Boundary terms in a cluster bound for the spinless t–V model on a two-dimensional net with 12-rings and five sites per cell at n = 1/2

Spinless fermions move on an infinite two-dimensional lattice with sites A, B, C, D and E in each cell. Each cell's bonds, with the far end's cell offset in brackets, are of three types:
  α: A–D, C–E
  β: B–C, B–D
  γ: E–A(0,1), A–E(1,1)
Coordination numbers are 3 for A and E, and 2 for B, C and D.

  H = Σ_bonds [−t T_ij + V q_i q_j],

with T_ij = c†_i c_j + h.c. and q_i = n_i − ½. Here t = 1 and V = 2. There are n = 1/2 fermions per site, or 5/2 per cell, and e is the ground-state energy per site.

Take the cluster A00 B11 C11 D11 E11 A12 B12 D12 E23, with sites numbered 1 to 9 in that order. Sites are named by position, so B10 is site B of cell (1,0). Which equalities between the means of equivalent operators raise its lower bound on e most, once the weights of H's own terms are optimized?

Bounds are rounded outwards (lower ones down, upper ones up). Gaps and percentages come from the printed numbers.

Averaging a ground state over the lattice's symmetries keeps its energy and gives equivalent terms equal means. The equivalent sites are A ~ E and C ~ D. So if a cluster operator h has the same total coefficient, for each type of term, as one cell of H, then 5e = ⟨h⟩, which is at least the lowest level λ of h over all sectors of particle number. Particle–hole symmetry makes a chemical potential unnecessary. A cluster's means refer to the lowest state of h, or to a mixture if there are several. The cluster has the bonds α 35 68, β 23 24 78, γ 15 56 69. Equal weights give
  h = −(T_35 + T_68) − (2/3)(T_15 + T_23 + T_24 + T_56 + T_69 + T_78) + 2(q_3 q_5 + q_6 q_8) + (4/3)(q_1 q_5 + q_2 q_3 + q_2 q_4 + q_5 q_6 + q_6 q_9 + q_7 q_8),
and e ≥ −1.0712. The largest sector has 126 states. Some of the means that should agree are (uncertified)
  T_35 0.693, T_68 0.493;
  q_3 q_5 −0.176, q_6 q_8 −0.125;
  T_23 0.385, T_24 0.855, T_78 0.803;
  q_2 q_3 −0.097, q_2 q_4 −0.214, q_7 q_8 −0.202;
  T_15 0.534, T_56 0.211, T_69 0.759;
  q_1 q_5 −0.137, q_5 q_6 −0.058, q_6 q_9 −0.193.
The optimized weights round to
  h = −1.61 T_35 − 0.39 T_68 − 1.12 T_23 − 0.69 T_24 − 0.19 T_78 − 0.74 T_15 − 0.99 T_56 − 0.27 T_69 + 2.92 q_3 q_5 + 1.08 q_6 q_8 + 3.01 q_2 q_3 + 0.94 q_2 q_4 + 0.05 q_7 q_8 + 1.3 q_1 q_5 + 2.47 q_5 q_6 + 0.23 q_6 q_9.
With 0, 1, 2, … fermions the lowest levels are about 3.00, −2.19, −4.31, −4.94, −5.039, −5.039, −4.94, −4.31, −2.19, 3.00. The proved minimum gives e ≥ −5.0390/5 = −1.0078.

Upper bounds come from trial states. Uncorrelated sites, filled at random, have energy 0. A Hartree–Fock state in a doubled cell (densities that differ by up to 0.67 on equivalent sites) gives e ≤ −0.9411. Separate strips holding 17/18 of the bonds, in matrix-product states of bond dimension 50, give e ≤ −0.9270. A gap is the distance from a lower bound to −0.9411, relative to the energy 0.9411 gained over the uncorrelated sites.

If operators F and G are equivalent in the lattice, a multiple of F − G may be added to h, and the best one forces ⟨F⟩ = ⟨G⟩. For the five types of operator whose means disagree most, among simple ones on up to three orbitals, imposing just the most violated relation gives
  T_57 − T_79, with mean 0.584: e ≥ −1.0007;
  q_7 T_89 − q_7 T_58, with mean 0.145: e ≥ −1.0006;
  q_5 q_7 − q_7 q_9, with mean 0.123: e ≥ −0.9999;
  q_9 T_67 − q_5 T_67, with mean 0.118: e ≥ −1.0001;
  T_39 − T_18, with mean 0.097: e ≥ −1.0072.
Each step below makes such trials and keeps the best, reoptimizing all coefficients. An arrow is a translation, and ~ another symmetry.
step | F | G | their sites | ⟨F⟩, ⟨G⟩ before | both after | lower bound | its rise as a share of the starting gap
1 | q_5 q_7 | q_7 q_9 | E11 B12 ~ B12 E23 | −0.051, −0.174 | −0.070 | −0.9999 | 12%
2 | T_57 | T_79 | E11 B12 ~ B12 E23 | −0.092, −0.332 | −0.153 | −0.9971 | 4.2%
3 | q_1 q_7 | q_2 q_9 | A00 B12 ~ B11 E23 | 0.119, 0.052 | 0.063 | −0.9962 | 1.3%
4 | q_1 q_4 | q_4 q_6 | A00 D11 ~ D11 A12 | 0.092, 0.070 | 0.076 | −0.9954 | 1.2%
5 | T_26 | T_12 | B11 A12 ~ A00 B11 | −0.125, −0.196 | −0.153 | −0.9948 | 0.9%
6 | q_9 T_67 | q_1 T_25 | E23 A12 B12 ~ A00 B11 E11 | 0.059, 0.047 | 0.051 | −0.9946 | 0.3%
7 | q_7 T_29 | q_2 T_17 | B12 B11 E23 ~ B11 A00 B12 | 0.017, −0.001 | 0.015 | −0.9945 | 0.1%
8 | q_3 T_46 | q_3 T_14 | C11 D11 A12 ~ C11 A00 D11 | −0.014, −0.023 | −0.018 | −0.9944 | 0.1%
9 | q_7 T_89 | q_2 T_36 | B12 D12 E23 ~ B11 C11 A12 | 0.057, 0.050 | 0.051 | −0.9944 | 0%
10 | q_8 q_9 | q_3 q_6 | D12 E23 ~ C11 A12 | 0.074, 0.070 | 0.072 | −0.9942 | 0.3%
11 | q_6 T_34 | q_1 T_34 | A12 C11 D11 ~ A00 C11 D11 | −0.039, −0.044 | −0.040 | −0.9942 | 0%
12 | q_2 T_16 | q_7 T_59 | B11 A00 A12 ~ B12 E11 E23 | −0.016, −0.024 | −0.018 | −0.9941 | 0.1%
13 | q_1 T_28 | q_9 T_37 | A00 B11 D12 ~ E23 C11 B12 | −0.014, −0.020 | −0.016 | −0.9941 | 0%

Optimizing the weights of H's terms imposes 10 relations and gives −1.0078. Whole families add to that:
family | more relations | lower bound | share of that gap closed
+ q_k T_ij | 46 | −0.9948 | 19%
+ q_i q_j | 12 | −0.9979 | 15%
+ T_ij | 4 | −0.9994 | 13%
+ the families on up to two orbitals together | 16 | −0.9944 | 20%
+ the families on up to three orbitals together | 62 | −0.9937 | 21%
The single families' largest mismatches at the optimized weights are q_7 T_89 0.160 against q_7 T_58 0.015; q_5 q_7 −0.051 against q_7 q_9 −0.174; T_57 −0.037 against T_79 −0.621.
The last row took 2 s from a warm start, and the 13 chosen relations reach 97% of its gain over their starting point.

The gap 0.0526 of the best bound splits among the terms of H by the difference of their uncertified means:
term | coefficient per site | mean in the bound | in the best trial state | part of the gap
T_ij on α bonds | −0.4 | 0.55424 | 0.47334 | 0.0324
q_i q_j on α bonds | 0.8 | −0.14804 | −0.15992 | −0.0095
T_ij on β bonds | −0.4 | 0.62014 | 0.56622 | 0.0216
q_i q_j on β bonds | 0.8 | −0.15958 | −0.16691 | −0.0059
T_ij on γ bonds | −0.4 | 0.44010 | 0.36991 | 0.0281
q_i q_j on γ bonds | 0.8 | −0.12720 | −0.14481 | −0.0141

Result: −0.9937 ≤ e ≤ −0.9411, a gap of 5.6%. The lower bound comes from adding the families on up to three orbitals together, by a separate certificate that is not shown.